A waveguide of width 3 with one bulge

x | 0 | 3 | 6 | 9 | 15 | 17
ceiling | 3 | 2 | 4 | 5 | 4 | 3
floor | 0 | 0 | 0 | 0 | 0 | 0

Two hard walls run straight between these heights, and level beyond them. Bound the eigenvalues λₙ of −∇² below the continuum.

Bounds are rounded outwards (lower ones down, upper ones up), and all levels with the potential V are rounded down. Gaps and percentages come from the printed numbers.

The continuum's edge is π²/9 = 1.096623. A cross-section of width w costs at least V = π²/w², so the lowest level of −f″ + Vf is a lower bound. Trial states f(x) times the local transverse ground state instead see W = V + (π²(a² + ab + b²)/3 + (a − b)²/4)/w², where a and b are the floor's and ceiling's slopes. So every level of −f″ + Wf is an upper bound (Born–Huang).

x | w | a, b | Ww²
0 to 3 | 3 to 2 | 0, −1/3 | 28π²/27 + 1/36 = 10.26
3 to 6 | 2 to 4 | 0, 2/3 | 31π²/27 + 1/9 = 11.44
6 to 9 | 4 to 5 | 0, 1/3 | 28π²/27 + 1/36 = 10.26
9 to 15 | 5 to 4 | 0, −1/6 | 109π²/108 + 1/144 = 9.968
15 to 17 | 4 to 3 | 0, −1/2 | 13π²/12 + 1/16 = 10.75

At the energy edge − κ², the solution that decays on the left starts with f′/f = κ. By Sturm, a level lies lower exactly if f has a node or ends with f′/f < −κ. In unit steps, integrate with each step's least V at κ = 0.77, and with its largest W at κ = 0.72. The integration carries unrounded values.

to x | w there | least V | f′/f | largest W | f′/f
1 | 8/3 | 1.097 | 0.770 | 1.443 | 0.894
2 | 7/3 | 1.388 | 0.912 | 1.885 | 1.115
3 | 2 | 1.813 | 1.118 | 2.566 | 1.390
4 | 8/3 | 1.388 | 0.965 | 2.861 | 1.505
5 | 10/3 | 0.888 | 0.704 | 1.609 | 1.068
6 | 4 | 0.617 | 0.484 | 1.030 | 0.757
7 | 13/3 | 0.526 | 0.342 | 0.641 | 0.470
8 | 14/3 | 0.453 | 0.215 | 0.547 | 0.297
9 | 5 | 0.395 | 0.084 | 0.471 | 0.142
10 | 29/6 | 0.395 | −0.027 | 0.427 | −0.015
11 | 14/3 | 0.422 | −0.114 | 0.458 | −0.143
12 | 9/2 | 0.453 | −0.187 | 0.492 | −0.272
13 | 13/3 | 0.487 | −0.250 | 0.531 | −0.441
14 | 25/6 | 0.526 | −0.304 | 0.574 | −0.799
15 | 4 | 0.568 | −0.342 | 0.623 | −3.540
16 | 7/2 | 0.617 | −0.348 | 0.878 | node
17 | 3 | 0.806 | −0.108 | 1.195 | –

The first ends above −0.77 with no node, so no level is below 0.5037. The second has a node, so λ₁ ≤ 0.5783. These and finer steps give these levels, where with V only the first is a bound:

step | levels with V | with W
1 | 0.5058, 0.7092, 0.9376 | 0.5675, 0.8202, 1.09532
1/4 | 0.5227, 0.7387, 0.9823 | 0.5464, 0.7836, 1.0515
1/32 | 0.5280, 0.7480, 0.9960 | 0.5408, 0.7739, 1.0377

Cutting off a lead 1.5 widths down with a Robin wall of coefficient κ leaves a tail that costs at least its threshold minus κ². So λₙ is at least the smaller of that and the cut region's n-th level, which finite elements bound by Lehmann–Goerisch. The same functions, with tails that decay at the rate κ, give upper bounds. Binding is the edge minus the upper bound.

n | κ | lower | upper | binding/edge | gap/binding
1 | 0.7475 | 0.537726 | 0.537727 | 51.0% | 0.00018%
2 | 0.5721 | 0.769155 | 0.769156 | 29.9% | 0.00031%
3 | 0.263 | 1.02741 | 1.02742 | 6.31% | 0.014%

Neumann cuts at x = 0 and 17 leave level 4 at or above 1.303, so exactly three levels lie below the edge. Of the binding energies of the first three, in steps of 1/32, V gives 102%, 106% and 145%, and W gives 99%, 99% and 85%.